22 + 12 unequal charges on the sphere S² with the Coulomb repulsion 1/r

34 classical particles lie on the unit sphere in ℝ³: 22 of kind A with charge q = 1 and 12 of kind B with charge q = 3. A pair at chord distance r has the energy qq′ times 1/r. Enclose the lowest total energy E₀.

Bounds are rounded outwards (lower ones down, upper ones up). Unless stated otherwise, gaps come from the printed bounds, and shares of the gap are rounded so that they add up.

With t = x·y = 1 − r²/2, two unit charges have f(t) = 1/(2 − 2t)^(1/2). The zonal polynomials of S² are P₁ = t, P₂ = (3t² − 1)/2, P₃ = (5t³ − 3t)/2, P₄ = (35t⁴ − 30t² + 3)/8, … By the addition theorem, Σ_ij z_i z_j P_k(t_ij) ≥ 0 for any weights z.

First take z = q. Then any h = Σ c_k P_k ≤ f with c₁, c₂, … ≥ 0 gives E₀ ≥ [3364c₀ − 130h(1)]/2, as Σq = 58 and Σq² = 130. That is the Delsarte–Yudin problem for M = 1682/65 ≈ 25.877 equal particles. If their low multipoles vanished, a particle's partners would have Σ t^j = M⟨t^j⟩ − 1, with the uniform average ⟨t^j⟩, that is −1, 7.6256, −1, 4.1754, −1, 2.6967, … The best h of degree m touches f at the nodes t of their Gauss or Radau rule, with weights w, and proves 65 Σ w f. The table skips some m, and uses the unrounded t and w.
m | t (w) | f(t) | lower bound
1 | −0.040 (24.88) | 0.6933 | 1121
2 | −1 (6.19), 0.277 (18.69) | 0.5000, 0.8319 | 1211
3 | −0.598 (12.31), 0.507 (12.56) | 0.5594, 1.007 | 1269.6
4 | −1 (2.71), −0.329 (12.55), 0.608 (9.61) | 0.5000, 0.6134, 1.130 | 1294.2
5 | −0.790 (6.7), −0.066 (10.81), 0.679 (7.38) | 0.5285, 0.6848, 1.247 | 1309.0
8 | −1 (0.48), −0.836 (3.91), −0.400 (7.09), 0.195 (7.81), 0.730 (5.58) | 0.5000, 0.5218, 0.5976, 0.7881, 1.361 | 1317.34

A single h touches f at the same t for all pairs, whatever their charges. Instead give pairs of the kinds a and b their own h_ab = c_ab + Σ G_k[a, b] P_k ≤ f. If the matrices G_k are positive semidefinite, each multipole term T_k = ½ Σ_ij q_i q_j G_k[a_i, a_j] P_k(t_ij) is nonnegative, and E is a constant plus Σ_pairs qq′(f − h_ab) + Σ T_k. A certificate of degree 4, checked in interval arithmetic, is
h_AA = 0.8519 + 0.623 P₁ + 0.408 P₂ + 0.248 P₃ + 0.111 P₄
h_AB = 0.8496 + 0.592 P₁ + 0.366 P₂ + 0.199 P₃ + 0.075 P₄
h_BB = 0.8432 + 0.563 P₁ + 0.329 P₂ + 0.161 P₃ + 0.051 P₄
The G_k pass an exact positivity test, with determinants 0.00029, 0.00028, 0.00033, 3.6×10⁻⁵. The constant is qq′c_ab for each pair, less ½q² Σ_k G_k[a, a] for each particle:
E₀ ≥ 231 × 0.8519 + 792 × 0.8496 + 594 × 0.8432 − 11 × 1.39 − 54 × 1.104 = 1295.6269.

Semidefinite programs give the best certificates. The middle columns are the dual optimum's nearest shell with at least 0.05 partners, as t (partners), and are uncertified.
degree | A around A | A around B | B around B | lower bound | seconds
1 | 0.004 (21) | −0.032 (22) | −0.069 (11) | 1121 | 0.08
2 | 0.338 (16.56) | 0.289 (16) | 0.237 (8.47) | 1212 | 0.1
4 | 0.689 (9.88) | 0.621 (7.13) | 0.547 (4.94) | 1296.2 | 0.2
7 | 0.843 (4.69) | 0.746 (4.22) | 0.63 (3.47) | 1323.17 | 0.3
10 | 0.868 (2.14) | 0.768 (5.54) | 0.624 (2.14) | 1325.697 | 0.3
16 | 0.865 (1.79) | 0.775 (5.67) | 0.65 (1.39) | 1326.198 | 0.6
24 | 0.865 (1.78) | 0.775 (5.68) | 0.649 (1.38) | 1326.201 | 1.3

The best of 800 numerical descents (point group C1) has its nearest pairs in these ranges (up to four in a row).
pairs | t (partners) | energy of all such pairs
A around A | 0.89 to 0.84 (2.27), 0.6 to −1 (18.73) | 195.2681
A around B | 0.81 to 0.68 (5), 0.52 to 0.34 (3.25), 0.17 to −0.49 (8.92), −0.57 to −0.99 (4.83) | 680.6106
B around B | 0.68 to 0.63 (1.67), 0.52 (0.17), 0.35 to 0.22 (3), 0.09 to 0.07 (0.33) | 450.7425
So 1326.201 ≤ E₀ ≤ 1326.622. Relative to the correlation energy (the 290.4 saved over random positions), the gap is 3.2% with a single h of degree 8, and with matrices 71% at degree 1, 39% at 2, 10% at 4, 1.2% at 7, 0.32% at 10, 0.15% at 16 and 0.14% at 24.

From unrounded values, the last gap comes from f − h on AB pairs (19%), T₈ (9%), f − h on BB pairs (9%), T₁₀ (8%) and other terms, each no larger (55% in all). In the degree-24 certificate, the top eigenvectors of G₁, G₂, …, times the charges, weight a B 2.73, 2.49, 2.19, 1.85, 1.46, 1.03, 0.56, 0.05 times as much as an A, against the charge ratio 3.